A bulk donor with Rashba coupling, in a Zeeman field

In effective atomic units, H = ½p² + 0.4(σ_xp_y − σ_yp_x) − ½σ_z − 1/r, with Pauli matrices σ. Enclose E, the lowest level with J_z = L_z + σ_z/2 = −1/2 and odd parity in z, in the 3D continuum.

Bounds are rounded outwards (lower ones down, upper ones up). Gaps and percentages come from the printed numbers.

Without the attraction, H₀ has the lowest band ½p² − √((0.4p_y)² + (0.4p_x)² + 0.5²). At its minimum the spin lies along the field, and the energy is E₀ = −0.5.

Absorbing the coupling into a matrix gauge field costs at most (0.16 + 0.16)/2, so the diamagnetic inequality in z > 0 gives E ≥ −0.125 − 0.16 − 0.5 = −0.785. Giving 0.36p² to the attraction puts its lowest level in this sector, n = 2, at −0.125/0.72. Then the band of H₀ − 0.36p² starts at −0.4²/0.56 − 0.28·0.5²/0.32 = −113/224. Together, E ≥ −0.67808. From above, the trial function r e^(−λr) with nℓ, m, spin = 2p, 0, ↓ has ⟨H⟩ = 0.5λ² − 0.5λ + 0.5, and λ = 0.5 gives E ≤ 0.375.

To prove E ≥ ε, show that H − ε has no negative eigenvalue. For a share t of the kinetic energy, write H − ε = [t(p² + λ²)/2 − 1/r] + W. The bracket is diagonal in the Sturmians, which are Coulomb functions with the common exponent λ and ⟨1/r⟩ = 1. Its entries are tλn − 1, with n = radial nodes + ℓ + 1, so only the first few are negative. If W ≥ 0, then W ≥ WP(PWP)⁻¹PW for any projector P (Aronszajn), and with P on a few Sturmians that leaves a finite matrix. For one function φ, with w = ⟨s, Wφ⟩ on each Sturmian s, the determinant changes sign, so that one negative eigenvalue is lifted, if ⟨φ, Wφ⟩ + Σw²/(tλn − 1) < 0. Sturmians left out of a table have w = 0.

Take t = 0.72, λ = 0.5 and ε = −0.595. Then the band of H₀ − 0.36p² starts at −0.4²/0.56 − 0.28·0.5²/0.32 = −113/224. That is at least ε + tλ²/2 = −0.505, so W ≥ 0. For the single Sturmian φ with nℓ, m, spin = 2p, 0, ↓,
  Wφ = [0.28/r + 0.47 + 0.4(σ_xp_y − σ_yp_x) − ½σ_z]φ.
The table has each operator's element between s and φ at λ = 1. By scaling, w is their sum with the weights 0.47/0.5 = 0.94, 0.4 and −0.5/0.5 = −1, plus 0.28 for s = φ.
s (nℓ, m, spin) | overlap | σ_xp_y − σ_yp_x | σ_z | w | tλn − 1 | w²/(tλn − 1)
2p, 0, ↓ | 2 | 0 | −2 | 4.160 | −0.28 | −61.81
3p, 0, ↓ | −1 | 0 | 1 | −1.940 | 0.08 | 47.05
3d, −1, ↑ | 0 | −√2 | 0 | −0.5657 | 0.08 | 4.000
The last column and ⟨φ, Wφ⟩ = 4.160 add up to −6.6 < 0. That lifts the bracket's only negative entry, so E ≥ −0.595.

Now P takes all Sturmians with n ≤ N. The upper bound is Rayleigh–Ritz's in the same shells, with its own λ, and both are checked in interval arithmetic.
N | functions | λ | t | lower | upper | gap/binding | seconds, given λ
2 | 1 | 0.5 | 0.72 | −0.595 | 0.38 | 14 | 0.009
3 | 3 | 0.45 | 0.73 | −0.583 | −0.5642 | 0.27 | 0.009
4 | 6 | 0.45 | 0.68 | −0.56962 | −0.56814 | 0.021 | 0.009
6 | 15 | 0.5 | 0.55 | −0.568903 | −0.5688754 | 4.0e-4 | 0.009
8 | 28 | 0.6 | 0.38 | −0.56888560 | −0.56888501 | 8.6e-6 | 0.01
11 | 55 | 0.6 | 0.38 | −0.56888519676 | −0.56888519577 | 1.4e-8 | 0.01
The binding energy obeys 0.06888519577 ≤ E₀ − E ≤ 0.06888519676, and relative gaps use its lower end. The earlier lower bounds fall short of the best upper one by 314% (diamagnetic inequality), 159% (shared kinetic energy) and 38% (one-function projection).

Perturbation theory from −1/8 adds 0.5 at first order, and −0.16 (ℓ = 2) at second order. Its total, 0.215, is above the best upper bound by 1140% of the binding energy.

Keeping only the lowest angular momenta, at N = 6 and the same λ, with t searched afresh:
max ℓ | its weight in ψ at N = 11 (uncertified) | lower | upper
1 | 0.0118 | −0.586 | 0.38
2 | 0.9740 | −0.583 | −0.5643
3 | 0.0051 | −0.56944 | −0.56827
4 | 0.0089 | −0.56918 | −0.568825

The best Ritz function's moments (uncertified), with the first trial's in brackets, are ⟨1/r⟩ ≈ 0.138 (0.250), ⟨r⟩ ≈ 8.48 (5.00), ⟨σ_xp_y − σ_yp_x⟩ ≈ −0.0836 (0) and ⟨σ_z⟩ ≈ 0.966 (−1.00).

Other levels, bounded the same way:
sector | level | lower | upper | level − E ≥ | ≤
J_z = 1/2, even in z | 1 | −1.060319 | −1.060318 | −0.491434 | −0.491432
J_z = −1/2, even in z | 1 | −0.688371 | −0.688370 | −0.119486 | −0.119484
J_z = 3/2, even in z | 1 | −0.658465 | −0.658464 | −0.089580 | −0.089578

The sector's lowest level of H + gσ_z is concave in g, and its slope is the mean ⟨σ_z⟩. So the chords between lower bounds at ±g and E ≤ −0.56888519577 enclose that mean.
g | lower at g | lower at −g | mean ≥ | ≤
0.1 | −0.47335797581 | −0.66616765863 | 0.955 | 0.973
0.01 | −0.55923264777 | −0.57855438444 | 0.9652 | 0.9670
0.002 | −0.56695331805 | −0.57081774068 | 0.96593 | 0.96628